Closed-form bounds for a C₂₂H₁₆ hydrocarbon with four hexagons in the Hubbard model

The molecule is C₂₂H₁₆, with the SMILES c1ccc(-c2ccccc2-c2ccc3ccccc3c2)cc1. Its 22 carbons, numbered in that order, have one π orbital each, and the 25 bonds are 1–2–…–20, 21–22, 1–22, 4–21, 5–10, 11–20 and 14–19. The Hamiltonian is H = −t Σ hᵢⱼ + U Σ nᵢ↑nᵢ↓, where hᵢⱼ = Σσ (c†ᵢσ cⱼσ + h.c.) hops along a bond. Here t = 1 and U = 3, so energies are in units of t.

We bracket E₀, the lowest energy of this finite lattice model with 22 π electrons, from the bond graph and its spectrum. Working figures are rounded, while bounds come from interval arithmetic.

Bounds are rounded outwards (lower ones down, upper ones up), and working figures to the nearest. Gaps and percentages come from the printed bounds, and a percentage after “at least” is rounded down.

The graph is bipartite, with the 11 atoms 1, 3, 5, 7, 9, 11, 13, 15, 17, 19 and 21 on one sublattice and 11 on the other, so by Lieb's theorem the ground state has spin 0. Its adjacency matrix A has no zero eigenvalues, and the eigenvalues are ±x, where y = x² solves y¹¹ − 25y¹⁰ + 266y⁹ − … − 144 = 0. So x = 2.43232, 2.25116, 1.96104, 1.66007, 1.33694, 1.31218, 1.17325, 1, 0.85595, 0.71393 and 0.53523. Dropping the repulsion gives E₀ ≥ −2Σx ≥ −30.465.

Langer and Mattis's bound splits H − 16.5 by spin, into two copies of Tσ + 0.75Σsᵢ(nᵢσ − ½), where Tσ is one spin's hopping and sᵢ = 2nᵢ,−σ − 1 = ±1 is conserved. With s the diagonal matrix of those signs, each is at least −½tr√(A² + 0.5625 − 0.75(As + sA)). Changing sign on one sublattice reverses only the last term, so by concavity it can be dropped:
E₀ ≥ 16.5 − tr√(A² + 0.5625) ≈ 16.5 − 2(2.5453 + 2.3728 + 2.0996 + 1.8216 + 1.5329 + 1.5114 + 1.3925 + 1.2500 + 1.1380 + 1.0355 + 0.9214) = −18.7420, and the certified bound is E₀ ≥ −18.743.

Counting closed walks avoids the eigenvalues. From tr A² = 50, Jensen's inequality gives E₀ ≥ 16.5 − 22√(25/11 + 0.5625) ≥ −20.544. The graph has 25 bonds, 34 two-bond paths, 47 three-bond paths, six three-armed stars and four 6-cycles, so tr A⁴ = 2×25 + 4×34 = 186 and tr A⁶ = 2×25 + 12×34 + 6×47 + 12×6 + 12×4 = 860. The Gauss rule with these moments of y = x² has nodes at the roots of 398y² − 2405y + 2101, 1.0593 and 4.9834, with weights 15.1971 and 6.8029. It can only overestimate √(y + 0.5625), whose fourth derivative is negative, so E₀ ≥ −18.875, which recovers 93% of the 1.801 that Jensen lost.

For upper bounds, let the two spins fill the negative levels of −A with opposite staggered potentials ±Δ. At Δ = 0.8, with ω = √(x² + Δ²), each eigenvalue ±x contributes −x²/ω to the hopping energy and Δ/ω to the total staggered moment.

x | eigenvalues | ω | x²/ω | Δ/ω
2.43232 | 2 | 2.56050 | 2.31056 | 0.31244
2.25116 | 2 | 2.38908 | 2.12120 | 0.33486
1.96104 | 2 | 2.11794 | 1.81576 | 0.37773
1.66007 | 2 | 1.84278 | 1.49548 | 0.43413
1.33694 | 2 | 1.55801 | 1.14724 | 0.51348
1.31218 | 2 | 1.53682 | 1.12038 | 0.52056
1.17325 | 2 | 1.42004 | 0.96935 | 0.56336
1.00000 | 2 | 1.28062 | 0.78087 | 0.62470
0.85595 | 2 | 1.17160 | 0.62534 | 0.68283
0.71393 | 2 | 1.07224 | 0.47536 | 0.74610
0.53523 | 2 | 0.96253 | 0.29762 | 0.83114

The hopping energy is −26.31832, and the moment per atom is m = 0.540121. Each atom's double occupancy is (1 − mᵢ²)/4, and uneven moments only lower the total, so this spin-density wave's repulsion is at most 16.5(1 − m²) ≈ 11.68644, and E₀ ≤ −14.631. A self-consistent unrestricted determinant reaches −14.659, with |n↑ − n↓| = 0.61 (20), 0.59 (12, 13, 15, 18), 0.58 (3, 6, 9, 21), 0.57 (1, 7, 8, 16, 17), 0.56 (2, 22), 0.49 (5, 10), 0.48 (4, 11) and 0.46 (14, 19) on the atoms in brackets.

The free determinant Φ can also be mixed with Σ(nᵢ↑ − ½)(nᵢ↓ − ½)Φ. Φ's bond orders pᵢⱼ = (sign A)ᵢⱼ are 0.659 (1–2), 0.677 (2–3), 0.616 (3–4), 0.380 (4–5), 0.625 (5–6), 0.572 (5–10), 0.673 (6–7), 0.651 (7–8), 0.673 (8–9), 0.623 (9–10), 0.382 (10–11), 0.555 (11–12), 0.669 (11–20), 0.738 (12–13), 0.547 (13–14), 0.559 (14–15), 0.514 (14–19), 0.721 (15–16), 0.603 (16–17), 0.724 (17–18), 0.552 (18–19) and 0.565 (19–20) up to symmetry. Before rounding, they have Σp⁴ = 3.9578 over all pairs and Σp³ = 6.0012 over bonds. By Wick's theorem the new state has norm² v = (22 + 2×3.9578)/16 = 1.8697, and lies (30.4641 + 2×6.0012)/(4v) = 5.6783 above Φ. This two-state mixture has about −13.9641 + 2.83915 − √(2.83915² + 9v), and gives E₀ ≤ −16.113.

A product of singlets puts the six-electron ground state on the hexagons {1, 2, 3, 4, 21, 22}, {5, 6, 7, 8, 9, 10} and {11, 12, 13, 14, 19, 20} (at most −4.4333 each) and the two-electron one on 15–16 and 17–18 (1.5 − √6.25 = −1.0000 each). The other five bonds average to zero, so E₀ ≤ −15.299.

With the two-state mixture, −18.743 ≤ E₀ ≤ −16.113, a gap of 16% of that state's binding energy from separate atoms. A matrix-product state of bond dimension 200 reaches −17.215, so at least 41% of that gap is on the upper side. The ground state is also a trial state at any other U′, with energy E₀ + (U′ − 3)D, where D = Σ⟨nᵢ↑nᵢ↓⟩. Langer and Mattis's bound is −25.562 at U′ = 1 and −12.919 at U′ = 6, so (−12.919 + 17.215)/3 ≤ D ≤ (−17.215 + 25.562)/2. The mean double occupancy D/22 therefore lies between 0.065 and 0.190.